Three-index conditions on a few orbitals: AsO₂ with As–O at 2 Å, (9e, 8o)

The model geometry is C2v, with these bond lengths in Å: each As–O 1.63. Angle: O1–As–O2 126°. From there As–O1 and As–O2 are set to 2 Å, the pieces moving rigidly. H is the Coulomb Hamiltonian of 9 electrons in the 8 natural orbitals of a ²A₁ CASSCF/cc-pVDZ solution, with 20 inner orbitals (10 a₁, 1 a₂, 4 b₁, 5 b₂) kept full. This finite model is defined by its integrals in double precision, and its lower bounds say nothing about the continuum.

Orbitals (C2v labels; main atomic weights):
1 (a₁): in-plane π(As–O); O 2p 58%, As 4p 40%
2 (b₂): σ(As–O); O 2p 77%, As 4p 22%
3 (a₂): nonbonding π; O 2p 99%
4 (b₂): nonbonding; O 2p 93%
5 (a₁): mixed; O 2p 94%
6 (a₁): σ*(As–O); As 4p 52%, O 2p 37%
7 (b₁): π*(As–O); As 4p 66%, O 2p 30%
8 (b₂): σ*(As–O); As 4p 62%, O 2p 28%

The determinant Φ with occupations |22221000⟩ and unpaired spins up lies at −2383.5852 hartree. E is H's lowest doublet eigenvalue, in millihartree (mEh) from there, and −E will be called the correlation energy. On which orbitals must T1 and T2′ be imposed to mend the DQG lower bound?

Energy bounds are rounded outwards (lower ones down, upper ones up). The gaps and percentages that follow come from the printed numbers.

⟨H⟩ is linear in the one- and two-electron density matrices (the moments), so its minimum under conditions that every state obeys is a lower bound, here certified in interval arithmetic. The minimizing moments are called the optimum. With annihilators a, occupations n = a†a and their total N, ⟨B†B⟩ ≥ 0 for any linear combination B of monomials aa (D), a†a† (Q) or a†a (G). For aaa (T1) or a†aa (T2), the three-electron terms cancel in ⟨B†B + BB†⟩ ≥ 0. T2′ is ⟨B†B + CC†⟩ ≥ 0, where C is of type a†aa and B adds single annihilators to it. With S_z = S = 1/2, the sum rules are ⟨X(N↑ − 5)⟩ = ⟨X(N↓ − 4)⟩ = ⟨XS₊⟩ = 0 for X = 1 or a†a.

Full CI (602 ²A₁ functions) gives a state Ψ with the leading weights |22221000⟩ 0.803, |22112010⟩ 0.035, |21212100⟩ 0.022, |22211001⟩ 0.018, |22202100⟩ 0.012, |02221200⟩ 0.012 and occupations 1.941, 1.908, 1.901, 1.848, 1.082, 0.140, 0.100, 0.079. Another doublet lies only about 12 mEh higher, so an optimum may resemble a mixture of states more than Ψ. Ψ proves E ≤ −225.25 and is numerically exact, so a lower bound's gap to that is its own slack. DQG gives E ≥ −256.6 in 0.5 s, a gap of 31.35 mEh, or 14% of the correlation energy.

Restricted to k orbitals, T1 and T2′ are matrices with one row for each operator, or C(2k,3) + 2k C(2k,2) + 2k rows. The DQG optimum, with (uncertified) occupations 1.893, 1.873, 1.877, 1.714, 1.225, 0.170, 0.148, 0.099, violates them by over 10⁻⁵ on 2 of the 28 pairs, 22 of the 56 triples and 59 of the 70 quadruples of orbitals. An eigenvalue is the least value of a condition's mean square over B with coefficients of norm 1. Each line below adds the conditions on one of the most violated sets to DQG, or on all sets of a size at once, as separate matrices.
orbitals | rows | lowest eigenvalue | E ≥ | DQG gap closed
{1,4} | 32 | −0.0011 | −256.6 | 0%
{3,7} | 32 | −0.00045 | −256.6 | 0%
{1,3,6} | 116 | −0.014 | −256.3 | 1.0%
{1,5,6} | 116 | −0.0083 | −256.6 | 0%
{3,6,7} | 116 | −0.0076 | −256.4 | 0.6%
{2,4,5,8} | 288 | −0.018 | −256.2 | 1.3%
{1,2,4,6} | 288 | −0.016 | −255.6 | 3.2%
{1,3,5,6} | 288 | −0.015 | −256.2 | 1.3%
{1,2,3,6} | 288 | −0.014 | −256.3 | 1.0%
all pairs | 896 | – | −256.6 | 0%
all triples | 6496 | – | −256.0 | 1.9%

Now grow the best of those quadruples, 1 [in-plane π(As–O)], 2 [σ(As–O)], 4 [nonbonding] and 6 [σ*(As–O)], by adding each time the orbital that exposes the lowest eigenvalue. The DQG optimum violates T1 on the set. For B = a₆↓a₄↓a₁↓ (braces are anticommutators), {B†, B} = n₁↓n₄↓n₆↓ + (1−n₁↓)(1−n₄↓)(1−n₆↓) = 1 − n₁↓ − n₄↓ − n₆↓ + n₁↓n₄↓ + n₁↓n₆↓ + n₄↓n₆↓ has the mean 0.015 in Ψ, but −0.005 in that optimum.
The DQG optimum violates T2′ on the set. Take B₁ = a†₆↑a₂↓a₁↓, B₂ = a†₂↑a₆↓a₁↓ and B₃ = a†₄↑a₆↓a₁↓.
rounded mean of | Ψ | DQG
{B₁†, B₁} = n₁↓n₂↓(1−n₆↑) + (1−n₁↓)(1−n₂↓)n₆↑ = n₆↑ + n₁↓n₂↓ − n₁↓n₆↑ − n₂↓n₆↑ | 0.8808 | 0.8717
{B₂†, B₂} = n₁↓(1−n₂↑)n₆↓ + (1−n₁↓)n₂↑(1−n₆↓) | 0.0137 | 0.0081
{B₃†, B₃} = n₁↓(1−n₄↑)n₆↓ + (1−n₁↓)n₄↑(1−n₆↓) | 0.0105 | 0.0022
{B₁†, B₂} = −[n₁↓ + (1−n₁↓)]a†₂↑a†₂↓a₆↓a₆↑ = −a†₂↑a†₂↓a₆↓a₆↑ | 0.0678 | 0.0794
{B₁†, B₃} = [n₁↓ + (1−n₁↓)]a†₂↓a†₄↑a₆↓a₆↑ = a†₂↓a†₄↑a₆↓a₆↑ | −0.0327 | −0.0470
{B₂†, B₃} = −[n₁↓n₆↓ − (1−n₁↓)(1−n₆↓)]a†₄↑a₂↑ = (1 − n₁↓ − n₆↓)a†₄↑a₂↑ | −0.0037 | −0.0003
For B = B₁ − 5B₂ + 6B₃, the last column gives ⟨B†B + BB†⟩ = 0.8717 + 25×0.0081 + 36×0.0022 − 10×0.0794 − 12×0.0470 + 60×0.0003 = −0.1866, against 0.7529 in Ψ. With 288 rows on {1,2,4,6} (0.6 s), E ≥ −255.6: 3.2% of the DQG gap is closed.

Adding orbital 3, 5, 7 or 8 would expose an eigenvalue of −0.014, −0.016, −0.011 or −0.017, so 8 [σ*(As–O)] is next. The previous optimum violates T1 on the enlarged set. Take B₁ = a₈↓a₄↓a₁↓ and B₂ = a₆↓a₄↓a₂↓.
rounded mean of | Ψ | optimum
{B₁†, B₁} = n₁↓n₄↓n₈↓ + (1−n₁↓)(1−n₄↓)(1−n₈↓) = 1 − n₁↓ − n₄↓ − n₈↓ + n₁↓n₄↓ + n₁↓n₈↓ + n₄↓n₈↓ | 0.012 | 0.035
{B₂†, B₂} = n₂↓n₄↓n₆↓ + (1−n₂↓)(1−n₄↓)(1−n₆↓) | 0.018 | 0.008
{B₁†, B₂} = [n₄↓ + (1−n₄↓)]a†₁↓a†₈↓a₆↓a₂↓ = a†₁↓a†₈↓a₆↓a₂↓ | 0.013 | 0.023
In the last column the cross term's size exceeds the Cauchy–Schwarz limit √(0.035×0.008) = 0.017. For B = B₁ − 2B₂, ⟨B†B + BB†⟩ = 0.035 + 4×0.008 − 4×0.023 = −0.025, against 0.032 in Ψ.
The previous optimum violates T2′ on the enlarged set. Take B₁ = a†₈↑a₆↓a₂↓, B₂ = a†₂↑a₂↓a₁↓, B₃ = a†₈↑a₆↓a₄↓ and B₄ = a†₆↑a₆↓a₁↓, with {B₂†, B₃} = 0.
rounded mean of | Ψ | optimum
{B₁†, B₁} = n₂↓n₆↓(1−n₈↑) + (1−n₂↓)(1−n₆↓)n₈↑ = n₈↑ + n₂↓n₆↓ − n₂↓n₈↑ − n₆↓n₈↑ | 0.0324 | 0.0394
{B₂†, B₂} = n₁↓(1−n₂↑)n₂↓ + (1−n₁↓)n₂↑(1−n₂↓) | 0.0253 | 0.0364
{B₃†, B₃} = n₄↓n₆↓(1−n₈↑) + (1−n₄↓)(1−n₆↓)n₈↑ | 0.0448 | 0.0315
{B₄†, B₄} = n₁↓(1−n₆↑)n₆↓ + (1−n₁↓)n₆↑(1−n₆↓) | 0.0291 | 0.0202
{B₁†, B₂} = −[n₂↓ + (1−n₂↓)]a†₂↑a†₆↓a₈↑a₁↓ = −a†₂↑a†₆↓a₈↑a₁↓ | −0.0053 | −0.0117
{B₁†, B₃} = [n₆↓(1−n₈↑) − (1−n₆↓)n₈↑]a†₂↓a₄↓ = (n₆↓ − n₈↑)a†₂↓a₄↓ | 0.0178 | 0.0317
{B₁†, B₄} = −[n₆↓ + (1−n₆↓)]a†₂↓a†₆↑a₈↑a₁↓ = −a†₂↓a†₆↑a₈↑a₁↓ | −0.0082 | −0.0100
{B₂†, B₄} = [n₁↓ + (1−n₁↓)]a†₂↓a†₆↑a₆↓a₂↑ = a†₂↓a†₆↑a₆↓a₂↑ | −0.0171 | −0.0145
{B₃†, B₄} = −[n₆↓ + (1−n₆↓)]a†₄↓a†₆↑a₈↑a₁↓ = −a†₄↓a†₆↑a₈↑a₁↓ | −0.0018 | −0.0012
For B = 2B₁ + B₂ − 2B₃ + B₄, the last column gives ⟨B†B + BB†⟩ = 4×0.0394 + 0.0364 + 4×0.0315 + 0.0202 − 4×0.0117 − 8×0.0317 − 4×0.0100 − 2×0.0145 + 4×0.0012 = −0.0244, against 0.1398 in Ψ. With 580 rows on {1,2,4,6,8} (0.9 s), E ≥ −253.2: 11% of the DQG gap is closed.

Adding orbital 3, 5 or 7 would expose an eigenvalue of −0.014, −0.021 or −0.014, so 5 [mixed] is next. The previous optimum violates T1 on the enlarged set. Take B₁ = a₈↓a₅↓a₄↓ and B₂ = a₈↓a₅↓a₂↓.
rounded mean of | Ψ | optimum
{B₁†, B₁} = n₄↓n₅↓n₈↓ + (1−n₄↓)(1−n₅↓)(1−n₈↓) = 1 − n₄↓ − n₅↓ − n₈↓ + n₄↓n₅↓ + n₄↓n₈↓ + n₅↓n₈↓ | 0.010 | 0.010
{B₂†, B₂} = n₂↓n₅↓n₈↓ + (1−n₂↓)(1−n₅↓)(1−n₈↓) | 0.015 | 0.007
{B₁†, B₂} = [n₅↓n₈↓ − (1−n₅↓)(1−n₈↓)]a†₄↓a₂↓ = −(1 − n₅↓ − n₈↓)a†₄↓a₂↓ | −0.011 | −0.014
In the last column the cross term's size exceeds the Cauchy–Schwarz limit √(0.010×0.007) = 0.008. For B = B₁ + B₂, ⟨B†B + BB†⟩ = 0.010 + 0.007 − 2×0.014 = −0.011, against 0.003 in Ψ.
The previous optimum violates T2′ on the enlarged set. Take B₁ = a†₆↓a₅↑a₂↑, B₂ = a†₅↓a₈↑a₅↑ and B₃ = a†₁↓a₈↑a₅↑.
rounded mean of | Ψ | optimum
{B₁†, B₁} = n₂↑n₅↑(1−n₆↓) + (1−n₂↑)(1−n₅↑)n₆↓ = n₆↓ + n₂↑n₅↑ − n₂↑n₆↓ − n₅↑n₆↓ | 0.8874 | 0.8713
{B₂†, B₂} = n₅↑(1−n₅↓)n₈↑ + (1−n₅↑)n₅↓(1−n₈↑) | 0.0212 | 0.0160
{B₃†, B₃} = (1−n₁↓)n₅↑n₈↑ + n₁↓(1−n₅↑)(1−n₈↑) | 0.0083 | 0.0062
{B₁†, B₂} = −[n₅↑ + (1−n₅↑)]a†₂↑a†₅↓a₈↑a₆↓ = −a†₂↑a†₅↓a₈↑a₆↓ | 0.0052 | 0.0104
{B₁†, B₃} = [n₅↑ + (1−n₅↑)]a†₁↓a†₂↑a₈↑a₆↓ = a†₁↓a†₂↑a₈↑a₆↓ | 0.0604 | 0.0789
{B₂†, B₃} = −[n₅↑n₈↑ − (1−n₅↑)(1−n₈↑)]a†₁↓a₅↓ = (1 − n₅↑ − n₈↑)a†₁↓a₅↓ | 0.0010 | 0.0081
For B = B₁ + 3B₂ − 8B₃, the last column gives ⟨B†B + BB†⟩ = 0.8713 + 9×0.0160 + 64×0.0062 + 6×0.0104 − 16×0.0789 − 48×0.0081 = −0.1767, against 0.6262 in Ψ. With 1,024 rows on {1,2,4,5,6,8} (2.2 s), E ≥ −246.3: 33% of the DQG gap is closed.

Adding orbital 3 or 7 would expose an eigenvalue of −0.017 or −0.014, so 3 [nonbonding π] is next. With 1,652 rows on {1,2,3,4,5,6,8} (3.1 s), E ≥ −242.26: 46% of the DQG gap is closed.

Orbital 7 [π*(As–O)] comes last. With 2,496 rows on {1,2,3,4,5,6,7,8} (7.0 s), E ≥ −230.10: 85% of the DQG gap is closed, and 4.85 mEh (2.2% of the correlation energy) is left.

Leaving one orbital out loses part of the full gain, from DQG to T1 and T2′ on all orbitals:
orbital | occupation in Ψ | E ≥ | share of the full gain lost
1 [in-plane π(As–O)] | 1.941 | −250.7 | 78%
2 [σ(As–O)] | 1.908 | −252.2 | 83%
3 [nonbonding π] | 1.901 | −242.95 | 48%
4 [nonbonding] | 1.848 | −249.9 | 75%
5 [mixed] | 1.082 | −248.1 | 68%
6 [σ*(As–O)] | 0.140 | −251.6 | 81%
7 [π*(As–O)] | 0.100 | −242.26 | 46%
8 [σ*(As–O)] | 0.079 | −249.0 | 71%

So 7 of the 8 orbitals, with 66% of the rows, bring 54% of what all 8 gain.